Ground state of 11 particles with the inverse-cube repulsion 1/r³ in a 2D Mexican-hat trap

11 identical classical particles move in 2 dimensions, each with the energy U = ρ⁴/4 − ρ² at distance ρ from the centre. Each of the 55 pairs adds v = 1/r³, with r the straight-line distance. Enclose the lowest energy E₀ over all configurations.

Bounds, including the cost of any other n, are rounded outwards (lower ones down, upper ones up). Gaps come from the printed bounds.

The tangent in r² at r = 2.33 gives v ≥ 0.19763 − 0.021843r² (rounded outwards). As Σ_pairs r² ≤ 11 Σρ², each particle is left with U − 0.240273ρ² ≥ −1.5383, and E₀ ≥ −6.1. A regular 11-gon at ρ = 1.78 has the distances 1.003, 1.925, 2.69, 3.238, 3.524. Unrounded, they give v = 0.991, 0.140, 0.0513, 0.0294, 0.0229, with U = −0.6587, so E₀ ≤ 6.34.

The best of 600 numerical descents (one mirror line), with its particles grouped by ρ, and with distances and energies from the unrounded positions:
particles | ρ | azimuths φ (°) | nearest r | ΣU | Σv within
2 | 0.677 | 91 269 | 1.199 | −0.81176 | 0.40282
9 | 1.72 to 1.86 | 0 40 80 121 160 200 239 280 320 | 1.17 to 1.2 | −5.78937 | 6.23636
Pairs between rows add 4.25536. The total, verified and rounded up, gives E₀ ≤ 4.2935.

Let K(x, x′) = Σ_m K_m(ρ, ρ′) cos m(φ − φ′). If each K_m is a positive semidefinite form in a few functions of ρ, then Σ_ij K, with i = j included, is a sum of squares. Subtracting it and sharing the one-body terms among the pairs gives E₀ ≥ 55 min [v − 2K(x, x′) + W(x) + W(x′)] with W = [U − K(x, x)]/10. With functions adapted to the trial configuration above, a semidefinite program picks K at sampled positions, and the minimum is then bounded rigorously on small cells, and far out by the growth of U. Its dual, the relaxed optimum, is a pair distribution that no configuration need have. The table gives its (uncertified) particle count and mean ρ in zones cut midway between the rows above. Gaps are relative to 11a|v′(a)| = 19.1, with a = 1.20 the median nearest distance.
functions for m = 0, 1, … | relaxed optimum | lower bound | gap | seconds
3 1 1 | 0.01 at 0.72, 10.99 at 1.63 | −3.31 | 40% | 5.4
4 2 1 1 1 | 0.73 at 0.98, 10.27 at 1.69 | 1.39 | 15% | 6.2
5 3 3 2 2 1 1 | 1.49 at 0.56, 9.51 at 1.76 | 3.832 | 2.4% | 5.6
6 5 4 4 3 3 2 2 1 1 1 | 1.98 at 0.68, 9.02 at 1.78 | 4.2629 | 0.16% | 8.7
8 6 6 5 5 5 4 4 3 3 2 2 2 1 1 1 | 2 at 0.68, 9 at 1.78 | 4.2836 | 0.052% | 15

A harmonic costs nothing on a thin ring where its own sum vanishes. On the trial's largest row, the unrounded angles give Σ_ij cos m(φ − φ′) = 3×10⁻⁵, 0.01, 0.0003, 0.005, 0.01, 0.001, 0.09, 0.002, 80.65, 0.003, 0.23, 0.01, 0.04, 0.06 for m = 1 to 14. Most of the best kernel's gap of 0.0099 is lost in passing from sampled positions to whole cells.

The number n of particles with ρ < 1.1875 is 2 in the trial and 2 in the best kernel's relaxed optimum. Once n is fixed, pairs with two, one or no particles there can have separate minima. For n = 2 a new kernel gives 1 × 0.0739813 + 18 × 0.0836676 + 36 × 0.0751467 ≥ 4.2852. One more kernel is made for n = 0 to 1 together and one for n = 3 to 11 together (43 s in all), and each n takes the best bound from any kernel, the earlier ones included:
n | E, at least
0 | 5.0630
1 | 4.5438
2 | 4.2852
3 | 4.6811
4 | 5.1289
5 to 11 | 5.5627
Every ground state thus has n = 2, and any other n costs at least 0.25 more. In all, 4.2852 ≤ E₀ ≤ 4.2935, a gap of 0.043% against the tangent's 54%.